Bounds on ground-state correlations in the spinless t–V model on a chain with four-rings, 7-rings and five sites per cell at n = 2/5

Spinless fermions move on an infinite one-dimensional lattice with sites A, B, C, D and E in each cell. Each cell's bonds, with the far end's cell offset in brackets, are of four types:
  α: A–E, D–E, A–E(1), D–E(1)
  β: B–C
  γ: C–E
  δ: B–B(1)
Coordination numbers are 2 for A, C and D, 3 for B, and 5 for E.

  H = Σ_bonds [−t T_ij + V n_i n_j],

with T_ij = c†_i c_j + h.c. and n_i = c†_i c_i. Here t = 1 and V = 2. There are n = 2/5 fermions per site, or 2 per cell, and e is the ground-state energy per site. What can be proved about ⟨n(B0) n(B1)⟩ and ⟨n(A0)⟩ and about other local means, in any ground state averaged over the translations and point symmetries of H? Sites are named by position, so B1 is site B of cell 1.

Bounds and proved ranges are rounded outwards (lower ends down, upper ends up). Percentages and ratios come from the printed numbers.

The state's expectation values (moments) have the given density, and obey four more kinds of constraint. Minimizing and maximizing a mean over all symmetric moments that do so is a semidefinite program, whose dual certifies the range.

Positivity: ⟨O†O⟩ ≥ 0 for every O on one bond, and for all linear combinations of the following. Operators are taken from windows: those of radius 0 to 5, counted in bonds, around the site E0 hold 1, 6, 9, 17, 21 and 29 sites. The largest supplies c_i. That of radius 3 supplies n_i; c†_i c_j; c_i c_j; ñ_i c_j. Here a pair i, j is a bond; ñ_i = n_i − ½. Adjoints are included. Positivity is also imposed for all O on the sites A0 B0 C0 D0 E0 B1. These involve 715 moments and give e ≥ −0.4671.

Energy: a ground state lies below every trial state. Uncorrelated sites, filled at random, have energy 0.448. A Hartree–Fock state in a quadrupled cell (densities that differ by up to 0.74 on equivalent sites) gives e ≤ −0.3876. Matrix-product states of bond dimension 16 and 40 give e ≤ −0.3977 and −0.4040. So the moments' energy is held below −0.4040.

Stationarity: ⟨[H, O]⟩ = 0 for every number-conserving O. A search among O of low degree gave 23 independent equations with no new moments, raising the bound to −0.4660. Examples follow.
O = c†_i c_j − h.c., with i = C0, j = B0, gives after merging equivalent terms
  −2⟨n(B0)⟩ + 2⟨n(C0)⟩ − ⟨T(B0,E0)⟩ + 2⟨T(C0,B1)⟩ + 2⟨n(E0) T(B0,C0)⟩ − 4⟨n(B1) T(B0,C0)⟩ = 0.
From the best trial state's unrounded means these terms are about −0.728, 1.208, −0.070, 0.174, 0.403 and −0.968, with sum 0.019. Without stationarity, the moments found at the lowest and highest ⟨n(B0) n(B1)⟩ make it 0.66 and −1.67.
O = c†_i c_j − h.c., with i = E1, j = A1, gives after merging equivalent terms
  −2⟨n(A1)⟩ + 2⟨n(E1)⟩ − ⟨T(A1,C1)⟩ − ⟨T(A1,D1)⟩ + ⟨T(E1,E2)⟩ − ⟨T(A0,A1)⟩ − ⟨T(D0,A1)⟩ + 2⟨n(C1) T(A1,E1)⟩ + 2⟨n(A1) T(D1,E1)⟩ − 2⟨n(E1) T(A1,E2)⟩ + 2⟨n(A0) T(A1,E1)⟩ + 2⟨n(D0) T(A1,E1)⟩ = 0.
From the best trial state's unrounded means these terms are about −0.7616, 0.5409, −0.0218, −0.4887, 0.0880, −0.0331, −0.0437, 0.4022, 0.0863, −0.1601, 0.2330 and 0.2300, with sum 0.0714. Without stationarity, the moments found at the lowest and highest ⟨n(B0) n(B1)⟩ make it 0.19 and −0.01.
O = c†_i c_j − h.c., with i = E0, j = C0, gives after merging equivalent terms
  −2⟨n(C0)⟩ + 2⟨n(E0)⟩ − 4⟨T(A0,C0)⟩ + ⟨T(B0,E0)⟩ + 8⟨n(A0) T(C0,E0)⟩ − 2⟨n(B0) T(C0,E0)⟩ = 0.
From the best trial state's unrounded means these terms are about −1.20770, 0.54094, −0.08728, 0.06960, 0.88384 and −0.17500, with sum 0.02440. Without stationarity, the moments found at the lowest and highest ⟨n(B0) n(B1)⟩ make it 0.12 and −0.02.

Stability: the state is a ground state of H − μN for some chemical potential μ, so ⟨O†[H − μN, O]⟩ ≥ 0. This is imposed for linear combinations of one-site operators from the window of radius 3. Since μ is unknown, they have to conserve N. For Hermitian O it is the sum rule ⟨[O, [H, O]]⟩ ≥ 0:
  O = n(B0) gives ⟨T(B0,C0)⟩ + 2⟨T(B0,B1)⟩ ≥ 0.

The table has the proved ranges as constraints are added, and then as some are weakened again.
constraints | ⟨n(B0) n(B1)⟩ | ⟨n(A0)⟩ | seconds
single bonds and energy | 0.000 to 0.910 | 0.009 to 0.945 | 0.1
positivity and energy | 0.000 to 0.271 | 0.231 to 0.649 | 3
+ stationarity | 0.000 to 0.198 | 0.262 to 0.630 | 3
+ stability | 0.000 to 0.198 | 0.262 to 0.630 | 3
all four, with the mean-field ceiling −0.3876 | 0.000 to 0.225 | 0.242 to 0.663 | 3
no energy ceiling | 0.000 to 0.954 | 0.017 to 0.940 | 2
no energy ceiling and no stability | 0.000 to 0.983 | 0.012 to 0.940 | 3
For ⟨n(B0) n(B1)⟩, stationarity narrows the range by 27%. With no ceiling it is 4.8 times as wide. For ⟨n(A0)⟩, stationarity narrows the range by 12%. With no ceiling it is 2.5 times as wide.

With all constraints, the proved ranges are these, beside uncertified values.
mean | bonds apart | proved range | best trial state | mean field
⟨n(A0)⟩ | 0 | 0.262 to 0.630 | 0.381 | 0.406
⟨n(C0)⟩ | 0 | 0.135 to 0.718 | 0.604 | 0.626
⟨n(B0)⟩ | 0 | 0.232 to 0.515 | 0.364 | 0.336
⟨n(E0)⟩ | 0 | 0.171 to 0.523 | 0.270 | 0.226
⟨T(A0,E0)⟩ | 1 | 0.200 to 0.416 | 0.363 | 0.343
⟨T(B0,C0)⟩ | 1 | 0.141 to 0.882 | 0.776 | 0.807
⟨T(B0,B1)⟩ | 1 | 0.010 to 0.598 | 0.286 | 0.281
⟨T(C0,E0)⟩ | 1 | −0.036 to 0.594 | 0.323 | 0.315
⟨T(B0,C1)⟩ | 2 | −0.175 to 0.325 | 0.087 | 0.102
⟨T(B0,B2)⟩ | 2 | −0.341 to 0.395 | 0.032 | 0.041
⟨T(A0,C0)⟩ | 2 | −0.135 to 0.254 | 0.022 | 0.028
⟨n(B0) n(B1)⟩ | 1 | 0.000 to 0.198 | 0.073 | 0.093
⟨n(A0) n(E0)⟩ | 1 | 0.001 to 0.084 | 0.047 | 0.042
⟨n(C0) n(E0)⟩ | 1 | 0.000 to 0.220 | 0.107 | 0.111
⟨n(B0) n(C0)⟩ | 1 | 0.000 to 0.185 | 0.040 | 0.046
⟨n(B0) n(C1)⟩ | 2 | 0.010 to 0.431 | 0.254 | 0.208

The ranges exclude none of the mean-field values. The energy itself is known to 7.3% of the 0.8520 gained over the uncorrelated sites: −0.4660 ≤ e ≤ −0.4040.